# A lower bound from separate bonds, with squares for the couplings between them: one C–O σ bond and one O–H σ bond of hydroxyacetone with its C4–O5 bond stretched to 3.40 Å

Hydroxyacetone (C₃H₆O₂, SMILES CC(=O)CO, with its heavy atoms numbered from the left), with its C4–O5 bond stretched from 1.40 to 3.40 Å. Bond lengths in Å: O5–H11 0.97. We keep 4 electrons in 4 atom-centred combinations of RHF/6-31G orbitals, and freeze the other 36. They are 1 = sp(O5→H11), 2 = s(H11), 3 = p(C4→O5), 4 = p(O5→C4). Only the Coulomb integrals (pp|qq) and the larger exchange integrals (pq|pq) are kept, and the mean field of the others is included in h.

H = Σ h_pq E_pq + ½ Σ (pq|rs) (E_pq E_rs − δ_qr E_ps), where E_pq = a†_p↑ a_q↑ + a†_p↓ a_q↓. It is defined by these rounded integrals, in millihartree, with h_pq = h_qp and (pq|rs) = (qp|rs) = (rs|pq). Any others are zero.
h11 = −2491, h22 = −1529, h33 = −878, h44 = −2003, h12 = −445, h13 = 6, h14 = −13, h23 = −16, h24 = 5, h34 = −44
(11|11) = 1042, (11|22) = 535, (11|33) = 170, (11|44) = 738, (22|22) = 780, (22|33) = 149, (22|44) = 406, (33|33) = 600, (33|44) = 188, (44|44) = 708
(14|14) = 68

Proved bounds are rounded outwards, the gaps between them come from the printed numbers, and a number after “at most” is rounded up. Means, estimates and other approximate numbers below are rounded one at a time, so a list of them can miss its exact total in the last digit, and one that shows as zero may just be small. The bounds and gains that are used to compare choices come from unrounded coefficients, so a proof with rounded ones can differ from them. Choices that are combined are tuned again together, so their gains do not simply add.

The aim is to bound the lowest energy E of 4 electrons from below, while solving nothing larger than two orbitals. Write E12 for E_pq with p = 1 and q = 2, n1 = E11, T12 = E12 + E21, d1 = n1 (n1 − 1)/2 for double occupation, and |X|² = X†X.

An exchange integral K = (pq|pq) contributes −½ K n_p n_q − 2K S_p·S_q + K P_pq to H, where S_p is the spin in orbital p and P_pq = (E_pq² + E_qp²)/2 moves a pair. Between fragments, count its first term as part of the Coulomb repulsion.

## Choosing the fragments

Keep together pairs of orbitals that form bonds in the Hartree–Fock state, and give each fragment the number of electrons that it has there, rounded:
A: orbitals 1 and 2, joined by h12 = −445, with two electrons
B: orbitals 3 and 4, joined by h34 = −44, with two electrons
Solving each bond in the mean field of the rest gives occupations near m = (1.4, 0.6, 1, 1). The potential that these put on each orbital from the other fragments is (874, 555, 327.4, 1229.2). Measure each fragment's excess of electrons Q, and each bond's dipole D, from them:
QA = n1 + n2 − 2, QB = n3 + n4 − 2
DA = (n1 − n2)/2 − 0.4, DB = (n3 − n4)/2

Then, with the mean field's double counting as the constant,
H = −1556.6 + HA + HB + W + 6 T13 − 13 T14 − 16 T23 + 5 T24 − 136 S1·S4 + 68 P14
HA = −1617 n1 − 974 n2 + 1042 d1 + 780 d2 + 535 n1 n2 − 445 T12
HB = −550.6 n3 − 773.8 n4 + 600 d3 + 708 d4 + 188 n3 n4 − 44 T34
W = 357.25 QA QB − 395.5 QA DB + 159.5 QB DA − 277 DA DB

## A trial state

Each bond's lowest singlet comes from a 3 × 3 matrix. With the electrons created in the order of their orbitals, up before down, the fragments' states are close to
φA = 50|20⟩ + 38|↑↓⟩ − 38|↓↑⟩ + 20|02⟩, with ⟨HA⟩ ≈ −2871.4 and ⟨DA²⟩ ≈ 0.37
φB = 7|20⟩ + 50|↑↓⟩ − 50|↓↑⟩ + 15|02⟩, with ⟨HB⟩ ≈ −1154.5 and ⟨DB²⟩ ≈ 0.05
From the unrounded means, their product Φ has an energy of about −5582.9. Mixing in a little of what the couplings do to it, in amounts that are tuned numerically with the whole of H, gives
ψ = (1 + 0.11 DA DB + 0.02 E23) Φ
and summing exactly over its determinants shows that E ≤ −5583.9.

## A first bound

Each T lies between −2 and 2, so the hops between fragments contribute at least −80. Each P_pq − 2 S_p·S_q is at least −1, as its two parts act on different occupations, so the exchange contributes at least −68. W has only cross terms, and since 2xy ≥ −x² − y², it becomes a sum of squares once enough of each Q² and D² is added. What is added is subtracted from that fragment's Hamiltonian. The amounts are tuned numerically. A Q² costs nothing so long as the fragment still prefers its own number of electrons, but a D² costs its mean value, so the tuning keeps those small.

Completing squares exactly, with the last Q eliminated, confirms that
W + 486 QA² + 215 QB² + 206 DA² + 297 DB² ≥ 0.
Subtract from each fragment's Hamiltonian all the terms that were added for it to complete squares, and also μQ, with μ = −127, which changes nothing as the Q add up to zero. Its lowest levels with each number of electrons, rounded down, are then these.

| fragment | 0 | 1 | 2 | 3 | 4 |
| --- | --- | --- | --- | --- | --- |
| A | −2231.0 | −2498.2 | −2952.7 | −2807.0 | −2943.0 |
| B | −1114.0 | −1198.5 | −1203.7 | −1191.4 | −1194.8 |

Adding the lowest of each gives E ≥ −1556.6 − 80 − 68 − 2952.7 − 1203.7 = −5861.

The lower bound is at most 277.1 below the upper bound. Evaluating each nonnegative part in ψ shows where that slack lies.

| part | slack |
| --- | --- |
| the bound on the hops | 79.6 |
| the bound on the exchange | 68.0 |
| the quadratic form | 90.8 |
| fragment A, above its lowest level | 5.0 |
| fragment B, above its lowest level | 33.7 |

## What to improve

The couplings lower the energy from Φ to ψ by only about 1.0, as they act at second order, while this bound pays for them at first order. The cure is to use squares whose large part gives zero on Φ.

For the hops, it may help to use each bond's bonding and antibonding orbitals, which are nearly full and nearly empty unless the bond is stretched. Name them after the bond, with a star for antibonding. Before normalizing, simple ones are
A = (4, 3) and A* = (3, −4) on orbitals 1 and 2, with ⟨nA*⟩ ≈ 0.02 in φA
B = (1, 1) and B* = (1, −1) on orbitals 3 and 4, with ⟨nB*⟩ ≈ 0.58 in φB
Between the normalized orbitals, the hops are
−(61/√50) T(A, B) + (13/√50) T(A, B*) + (23/√50) T(A*, B) + (141/√50) T(A*, B*)

With the best coefficients, better squares would gain this much (computed, not proved).

| better squares for | gain |
| --- | --- |
| the hops as they stand | 46.7 |
| the hops in terms of bonding and antibonding orbitals | 67.7 |
| the exchange | 40.3 |
| the dipoles | 100.2 |

Combined with the exchange and the dipoles, the two ways of treating the hops would gain about 186.7 and 210.6 in all, when tuned together. Treat the hops in terms of bonding and antibonding orbitals, the exchange and the dipoles.

Besides rounding, two things can make a proof fall short: its tuning leaves safety margins, and it doesn't split a coupling between two fragments if either unrounded part would be under a fifth of it.

## Squares for the hops that Pauli's principle blocks

A hop τ T between two nearly full orbitals p and q can hardly act. Summing over spin, |α a_p† − τ a_q†|²/α = τ T_pq + α (2 − n_p) + (τ²/α)(2 − n_q), in which both new terms nearly vanish on Φ. Between two nearly empty orbitals, use |α a_p + τ a_q|²/α in the same way. With α tuned, and rounding up,
−(61/√50) T(A, B) + 43(2 − nA) + 1.8(2 − nB) ≥ 0
(141/√50) T(A*, B*) + 27 nA* + 14.8 nB* ≥ 0

Bond B doesn't fit that premise well: 2 − nB and nB* both have a mean of about 0.58 in Φ, so its terms don't nearly vanish, and its squares, though still valid, can leave more slack.

## Squares for the charge transfer

Let [Q > 0] and [Q < 0] project on too many and too few electrons in the fragment of orbital p. Removing an electron from p either starts from Q > 0 or ends at Q < 0, so, summing over spin,
|α a_p [Q > 0] + τ a_q|²/α + |α′ a_p† [Q < 0] − τ a_q†|²/α′ = τ T_pq + α n_p [Q > 0] + (τ²/α) n_q + α′ (2 − n_p) [Q < 0] + (τ²/α′)(2 − n_q).
The terms with α and α′ act only on ionized fragments, whose levels have room to come down. A hop's coefficient can be split into a part τ for each of its ends, to use the room in both fragments. With tuned values, and rounding up,
(13/√50) T(A, B*) + 2.5 nA [QA > 0] + 1.4 nB* + 73(2 − nA) [QA < 0] + 0.1(2 − nB*) ≥ 0
(23/√50) T(A*, B) + 8.3 nA* [QA > 0] + 1.3 nB + 66(2 − nA*) [QA < 0] + 0.2(2 − nB) ≥ 0

## Squares for the exchange

The spin S_p of one orbital in a bond turns the bond's singlet into its triplet. So does the anti-Hermitian spin current S_pq − S_qp, where S_pq = ½ a_p† σ a_q with σ the Pauli matrices. A combination Y of the two annihilates the singlet if, apart from its sign, the current's coefficient is the covalent amplitude divided by the sum of the ionic ones. Rounding that gives
Y1 = S1 − 0.54(S12 − S21)

For a spin S_r in another fragment, summing over components, |α Y_p + ½ τ S_r|²/α = τ S_p·S_r + α |Y_p|² + (τ²/4α) S_r², and α can grow until an excited level of p's fragment comes down to its ground state. With tuned values, and rounding up,
−136 S1·S4 + 312|Y1|² + 14.9 S4² ≥ 0

Removing a pair from orbital p, with b_p = a_p↓ a_p↑, either starts from Q > 0 in its fragment or ends at Q < −1. With brackets for the projectors on these, and e_p = 1 − n_p + d_p for an empty orbital, the squares |α b_p [Q > 0] + τ b_q|²/α + |α′ b_p† [Q < −1] + τ b_q†|²/α′ give, after rounding up,
34 P14 + 73.6 d1 [QA > 0] + 15.8 d4 + 345 e1 [QA < −1] + 3.4 e4 ≥ 0
34 P14 + 75.2 d4 [QB > 0] + 15.4 d1 + 262 e4 [QB < −1] + 4.5 e1 ≥ 0

## Squares for the dispersion

Give half of each product of two dipoles to each of its bonds. The terms of W with a dipole are then Σ D V, where the fields are
VA = 159.5 QB − 138.5 DB
VB = −395.5 QA − 138.5 DA
D doesn't vanish on a bond's state φ, but the anti-Hermitian current E_pq − E_qp excites φ in nearly the same way. So R = D + y (E_pq − E_qp) nearly annihilates it, when y minimizes the length of Rφ:
RA = DA − 0.4(E12 − E21), with ⟨|RA|²⟩ ≈ 0.005 in φA
RB = DB − 0.11(E34 − E43), with ⟨|RB|²⟩ ≈ 0.006 in φB
The current drops out of the cross term of the square w |R + V/2w|² = w |R|² + D V + V²/4w, because it commutes with V. That replaces D V by −V²/4w, a polarization energy, and subtracts w |R|² from the bond's Hamiltonian. So w can grow until that brings one of the bond's other levels down to φ. Tuning all the coefficients together gives w = 423 for A and w = 271 for B. What is left of W is its terms with two Q, which we call W′.

## The improved bound

Completing squares exactly, with the last Q eliminated, confirms that
W′ − VA²/1692 − VB²/1084 + 441 QA² + 142 QB² + 68 DA² + 24 DB² ≥ 0.
Subtract from each fragment's Hamiltonian all the terms that were added for it to complete squares, and also μQ, with μ = −168, which changes nothing as the Q add up to zero. Its lowest levels with each number of electrons, rounded down, are then these.

| fragment | 0 | 1 | 2 | 3 | 4 |
| --- | --- | --- | --- | --- | --- |
| A | −2892.1 | −2902.7 | −2908.2 | −2899.4 | −2891.2 |
| B | −1173.6 | −1184.1 | −1186.9 | −1183.8 | −946.8 |

Adding the lowest of each gives E ≥ −1556.6 − 2908.2 − 1186.9 = −5651.7.

The lower bound is at most 67.8 below the upper bound. Evaluating each nonnegative part in ψ shows where that slack lies.

| part | slack |
| --- | --- |
| the squares for T(A, B) | 1.7 |
| the squares for T(A, B*) | 1.0 |
| the squares for T(A*, B) | 1.9 |
| the squares for T(A*, B*) | 8.8 |
| the squares for S1·S4 | 10.6 |
| the squares for P14 | 7.7 |
| the square with RA | 2.0 |
| the square with RB | 7.7 |
| the quadratic form | 19.4 |
| fragment A, above its lowest level | 1.5 |
| fragment B, above its lowest level | 5.5 |

## Result

So −5651.7 ≤ E ≤ −5583.9 is proved for this Hamiltonian. The window is 67.8 millihartree wide. Diagonalizing in floating point gives E ≈ −5586.2, which isn't part of the proof.